A wire network of seven cells at flux 1/8 per square

1 · 2 3 3
4 4 3 3 3
5 6 7 · ·

Equal digits mark the unit squares of one cell, and thin wires follow the cells' outlines. With f = 1/8 flux quanta per square, bound the lowest eigenvalue λ of (−i d/ds − a)², where a is the vector potential along a wire and junctions are Kirchhoff. In a superconductor, λ sets the Little–Parks shift of Tc.

Bounds are rounded outwards (lower ones down, upper ones up). Percentages come from the printed bounds.

From the picture's lower left corner, the junctions are at A(3, 3), B(0, 2), C(1, 2), D(2, 2), E(0, 1), F(1, 1), G(2, 1), H(3, 1), I(1, 0), J(2, 0). A ring of length P whose flux is δ from an integer costs at least (2πδ/P)². Share out each wire's kinetic energy among rings:

cells enclosed | wires | P | flux | level | share | share×level ≥
1 | BC BC′ | 4 | 1/8 | π²/256 | 1/2 | 0.0192
2 | AD AD′ | 4 | 1/8 | π²/256 | 1/2 | 0.0192
3 | AD AH DG GH | 10 | 5/8 | 9π²/1600 | 1/2 | 0.0277
4 | BC BE CD DG EF FG | 6 | 1/4 | π²/144 | 1/2 | 0.0342
5 | EF EI FI | 4 | 1/8 | π²/256 | 1/2 | 0.0192
6 | FG FI GJ IJ | 4 | 1/8 | π²/256 | 1/2 | 0.0192
7 | GH GJ HJ | 4 | 1/8 | π²/256 | 1/2 | 0.0192
1, 2, 3, 4, 5, 6, 7 | AD′ AH BC′ BE CD EI HJ IJ | 18 | 3/2 | π²/324 | 1/2 | 0.0152

No wire's shares may exceed 1 in all, and each wire collects share×level from every ring through it. The phase θ is for later.

wire | cells beside it | ℓ | θ = 2πf∫x dy | share used | cost per probability
AD | 2, 3 | 2 | −3π/4 | 1 | 0.0192 + 0.0277 = 0.0469
AD′ | 2 | 2 | −π/2 | 1 | 0.0192 + 0.0152 = 0.0344
AH | 3 | 6 | −5π/2 | 1 | 0.0277 + 0.0152 = 0.0429
BC | 1, 4 | 1 | 0 | 1 | 0.0192 + 0.0342 = 0.0534
BC′ | 1 | 3 | −π/4 | 1 | 0.0192 + 0.0152 = 0.0344
BE | 4 | 1 | 0 | 1 | 0.0342 + 0.0152 = 0.0494
CD | 4 | 1 | 0 | 1 | 0.0342 + 0.0152 = 0.0494
DG | 3, 4 | 1 | −π/2 | 1 | 0.0277 + 0.0342 = 0.0619
EF | 4, 5 | 1 | 0 | 1 | 0.0342 + 0.0192 = 0.0534
EI | 5 | 2 | 0 | 1 | 0.0192 + 0.0152 = 0.0344
FG | 4, 6 | 1 | 0 | 1 | 0.0342 + 0.0192 = 0.0534
FI | 5, 6 | 1 | −π/4 | 1 | 0.0192 + 0.0192 = 0.0384
GH | 3, 7 | 1 | 0 | 1 | 0.0277 + 0.0192 = 0.0469
GJ | 6, 7 | 1 | −π/2 | 1 | 0.0192 + 0.0192 = 0.0384
HJ | 7 | 2 | −3π/4 | 1 | 0.0192 + 0.0152 = 0.0344
IJ | 6 | 1 | 0 | 1 | 0.0192 + 0.0152 = 0.0344

The cheapest wire bounds the whole, so λ ≥ 0.0344, set by AD′, BC′, EI, HJ and IJ. From above, London's trial state has constant modulus. If its phase winds (0, 0, 1, 0, 0, 0, 0) times around the cells, its loop currents 2πj obey Kirchhoff's equations, with lengths as resistances and winding − flux as the source:

4j₁ − j₄ = −1/8
4j₂ − 2j₃ = −1/8
−2j₂ + 10j₃ − j₄ − j₇ = 1 − 5/8
−j₁ − j₃ + 6j₄ − j₅ − j₆ = −1/4
−j₄ + 4j₅ − j₆ = −1/8
−j₄ − j₅ + 4j₆ − j₇ = −1/8
−j₃ − j₆ + 4j₇ = −1/8

Thus j ≈ (−0.0488, −0.0203, 0.0219, −0.0704, −0.0681, −0.0771, −0.0451), and Σj×(right side) ≈ 0.05824. Times 4π², over the total length 27, this gives λ ≤ 0.08516. The windings (0, 0, 1, 1, 0, 0, 0) give the next-lowest value, 0.1767.

Solving on each wire gives an exact count. The levels below k² number Σ⌊kℓ/π⌋ plus the negative pivots of the Hermitian matrix with diagonal Σ cot kℓ and off-diagonals −Σexp(iθ)/sin kℓ.

Here every kℓ is below π, so only the pivots count.

k | pivots, A to J | count
0.2718 | 3.25, 8.12, 5.29, 3.93, 5.59, 8.28, 8.83, 3.07, 4.70, 0.0030 | 0
0.2719 | 3.25, 8.11, 5.28, 3.93, 5.59, 8.28, 8.82, 3.07, 4.70, −0.0054 | 1

The count gives 0.073875 ≤ λ ≤ 0.073930. The rings reach 47% of that upper bound, and London's exceeds it by 15%.

The three methods at this and other fields:

flux f | rings' bound, best shares | λ | London's bound | windings
1/20 | 0.0178 | 0.0296 to 0.0297 | 0.0310 | (0, 0, 0, 0, 0, 0, 0)
1/10 | 0.0361 | 0.0698 to 0.0699 | 0.0717 | (0, 0, 1, 0, 0, 0, 0)
1/8 | 0.0352 | 0.073875 to 0.073930 | 0.0852 | (0, 0, 1, 0, 0, 0, 0)
1/5 | 0.0402 | 0.0937 to 0.0938 | 0.143 | (0, 0, 1, 1, 0, 0, 0)
3/10 | 0.0713 | 0.133 to 0.134 | 0.231 | (0, 0, 2, 1, 0, 0, 0)
2/5 | 0.0481 | 0.141 to 0.142 | 0.317 | (0, 0, 2, 1, 0, 1, 0)
1/2 | 0.0784 | 0.147 to 0.148 | 0.399 | (0, 1, 2, 1, 1, 0, 1)